Five spin-polarized electrons on Haldane's sphere at 2l = 8 with V₃ repulsion

N = 5 spin-polarized electrons share the 9 orbitals of one Landau level on a sphere, a finite shell with l = 4. That is the value 2l = 2 N − 2 of the composite-fermion liquid ν = 1/2 state. With n_m the number of pairs of angular momentum 2l − m (m odd), and Haldane's pseudopotentials V_m as coefficients,
H = n₃.
Bound the ground-state energy E.

After allowing for any numerical error, bounds are rounded outwards (lower ones down, upper ones up), and the certificate's constant down. Gaps come from the printed numbers.

The 4 numbers n_m ≥ 0 sum to 10. Spread evenly over the pair states they give 3.05556, the mean energy of all 126 states. The occupations 001111100 of the L_z orbitals give E ≤ 2.32052. An unrestricted determinant (30 ms) gives E ≤ 2.25072. The best vector in 12 occupation states (5 ms) gives E ≤ 1.77778. Gaps to the best upper bound are given as shares of the 1.27778 gained below that mean.

Minimizing ⟨H⟩ over mean n_m, under conditions that every state obeys, bounds E from below. The rank-k density multipole has the square G_k = 5 + 2 Σ R_k(m) n_m ≥ 0, where the 6j symbol in R_k(m) = 9(−1)^m{4 4 8−m; 4 4 k} makes it a polynomial in x = (8 − m)(9 − m)/40 − 1: R₁ = x, R₂ = (120 x² + 3 x − 40)/77. The four holes form h_m = n_m − (1/9) w_m ≥ 0 pairs in a channel of w_m states, so n₁ ≥ 5/3, n₃ ≥ 11/9, n₅ ≥ 7/9 and so on.
The G_k with k ≤ 3 leave the bound at the trivial 0.
With G₁, …, G₄ alone, the minimum 0.21937 has n₁ ≈ 4.40, n₃ ≈ 0.21937, n₅ ≈ 3.62 and n₇ = 79/45, where R₄ ≈ −0.392, 0.290, −0.474, 0.500 and G₁ = G₃ = G₄ = 0. Dually, with rounded multipliers, every V_m ≥ 0.5891 + 0.5014 R₁ + 0.8305 R₃ + 0.9370 R₄, and Σ R_k n_m ≥ −2.5, so E ≥ 10·0.5891 − 2.5·2.2689 ≥ 0.21875.
Each row gives the bound, and the multipole that its minimum violates most, both from unrounded n_m.
conditions | E ≥ | gap | worst multipole | time
G_k, k ≤ 3 | 0.00000 | 139% | G₄ = −3.8 | <1 ms
G_k, k ≤ 4 | 0.21937 | 122% | all ≥ 0 | <1 ms
all G_k, holes | 1.22222 | 43% | all ≥ 0 | <1 ms

A rounded certificate for the full linear program subtracts
h₃
from H, leaving the constant 1.2222222 and pair energies ≥ 0.0000000. So E ≥ 0 + 1.2222222 ≥ 1.22222. The best trial state's excess of 0.55556 over that sits, by unrounded values, in h₃ (100%).

For cubic O, O†O + OO† has no three-body part, so it constrains the n_m too. Its positivity for O = a†a†a† (T1: 7 blocks up to 2×2, 10 ms) gives 1.77777 (gap 0.00078%). Adding O = a†a†a (T2: 11 blocks up to 4×4, 20 ms) leaves the bound as it is. In all, 1.77777 ≤ E ≤ 1.77778, with the lower bound from the run with T1, whose own certificate isn't printed.

The mean n_m at each optimum, and the structure factor from all the unrounded n_m (uncertified):
m | x | spread evenly | linear program | + T1, T2 | best trial
1 | 0.40 | 4.17 | 3.82 | 3.61 | 3.61
3 | −0.25 | 3.06 | 1.22 | 1.78 | 1.78
5 | −0.70 | 1.94 | 3.94 | 3.55 | 3.55
7 | −0.95 | 0.83 | 1.02 | 1.07 | 1.07
G_k/5 for k = 1, …, 8, linear program: 0, 1.09, 0.48, 0, 0.98, 0.94, 0.26, 0.26.
+ T1, T2: 0.00, 1.00, 0.55, 0.18, 0.87, 0.82, 0.31, 0.28.
Best trial: 0.00, 1.00, 0.55, 0.18, 0.87, 0.82, 0.31, 0.28.

With the same H and other fluxes:
2l | E ≥ | E ≤
6 | 3.00000 | 3.00001
7 | 2.26315 | 2.43182
8 | 1.77777 | 1.77778
9 | 1.26152 | 1.50475
The cusp E(7) + E(9) − 2E(8) lies between −0.03089 and 0.38103, which leaves its sign open.